An electron in a layer with a magnetic field and a Robin wall: Temple and Lehmann bounds

In effective atomic units, H = −½ d²/dz² + 0.03125(z − 2)² acts in the 1D continuum region 0 < z < 4, with ψ = 0 at z = 0 and ∂ψ/∂z = −½ψ at z = 4. A magnetic field B = 0.25 lies in the plane of the walls, and the momentum along them centres its parabola at z = 2. Enclose E, the lowest level.

Bounds, including intermediate ones, are rounded outwards (lower ones down, upper ones up). Gaps and percentages come from the printed numbers.

If E < ρ ≤ E₂, the second level, then (H − E)(H − ρ) ≥ 0. That gives Temple's E ≥ ⟨H⟩ − variance/(ρ − ⟨H⟩) whenever ⟨H⟩ < ρ. Since 0.125 − 0.125z + 0.03125z² ≥ 0, and the second level without it is at least 0.8086, E₂ ≥ 0.8086. Rounding down, take ρ = 0.8.

Put z = 4x and write ψ = f(x). On 0 < x < 1,
  Hf = [−f″ + (4 − 16x + 16x²)f]/32.
The measure is dx, and f needs f(0) = 0 and f′(1) = −2f(1). The first three basis functions are
  f₁ = 4x − 3x²,  Hf₁ = 3/16 + ½x − (19/8)x² + (7/2)x³ − (3/2)x⁴
  f₂ = 5x² − 4x³,  Hf₂ = −5/16 + (3/4)x + (5/8)x² − 3x³ + (9/2)x⁴ − 2x⁵
  f₃ = 6x³ − 5x⁴,  Hf₃ = −(9/8)x + (15/8)x² + (3/4)x³ − (29/8)x⁴ + (11/2)x⁵ − (5/2)x⁶
i, j | ⟨fᵢ, fⱼ⟩ | ⟨fᵢ, Hfⱼ⟩ | ⟨Hfᵢ, Hfⱼ⟩
1, 1 | 17/15 | 373/1680 | 447/8960
1, 2 | 4/5 | 43/280 | 2029/80640
2, 2 | 13/21 | 781/5040 | 20059/295680
1, 3 | 64/105 | 401/3360 | 24529/887040
2, 3 | 1/2 | 479/3360 | 62417/887040
3, 3 | 53/126 | 4033/27720 | 266479/2882880

Alone, f₁ has ⟨H⟩ = 373/1904 ≈ 0.19590 and variance 0.005641. Subtracting 0.005641/0.6041 ≈ 0.00934 gives E ≥ 0.18656.
The 2×2 secular equation 521472ε² − 570272ε + 91621 = 0 has roots 0.19568 and 0.89791 (rounded up), so E ≤ 0.19568. Lehmann's vector, which maximizes the Temple bound, is near
  f = 2f₁ + f₂ = 8x − x² − 4x³,
  Hf = 1/16 + (7/4)x − (33/8)x² + 4x³ + (3/2)x⁴ − 2x⁵,
with ⟨H⟩ = 8353/42096 ≈ 0.19843 and variance 0.004690. Subtracting 0.004690/0.6016 ≈ 0.00780 gives E ≥ 0.19063.
The 3×3 secular equation 954624ε³ − 3256304ε² + 2547080ε − 378329 = 0 has roots 0.19385, 0.87164 and 2.3457 (rounded up), so E ≤ 0.19385. Lehmann's vector is near
  f = 7f₁ + 5f₂ − 4f₃ = 28x + 4x² − 44x³ + 20x⁴,
  Hf = −1/4 + (47/4)x − 21x² + (13/2)x³ + (53/2)x⁴ − 32x⁵ + 10x⁶,
with ⟨H⟩ = 26759/137918 ≈ 0.1940211 and variance 2.625e-4. Subtracting 2.625e-4/0.6060 ≈ 0.0004332 gives E ≥ 0.193587.

More polynomials close the gap, which is given relative to Δ = E₂ − E ≈ 0.660:
functions | Ritz upper | Temple with Ritz's vector | Lehmann lower | gap/Δ | seconds
1 | 0.1960 | 0.1865 | 0.1865 | 0.014 | 0.002
2 | 0.1957 | 0.1880 | 0.1906 | 0.0077 | 0.002
3 | 0.19385 | 0.19330 | 0.19361 | 3.6e-4 | 0.004
4 | 0.19383 | 0.19363 | 0.19371 | 1.8e-4 | 0.005
6 | 0.19381641 | 0.19381571 | 0.19381602 | 5.9e-7 | 0.008
8 | 0.19381639262 | 0.19381639079 | 0.19381639175 | 1.3e-9 | 0.01

The lower bound that each floor gives, with three functions (the last is min Hψ/ψ for a polynomial with one node):
floor | ρ | Lehmann
potential's minimum | 0.8086 | 0.193621
local energy | 0.854 | 0.193661
At ρ = 0.8, raising the lower bound from 0.19361 to 0.19381639175 closes 86% of the 3-function gap.

Local-energy bounds on the same level as the outer wall moves:
outer wall's z | lower | upper
2.8 | 0.30607 | 0.30608
3.6 | 0.21518 | 0.21519
4 | 0.19381 | 0.19382
5.2 | 0.17639 | 0.17640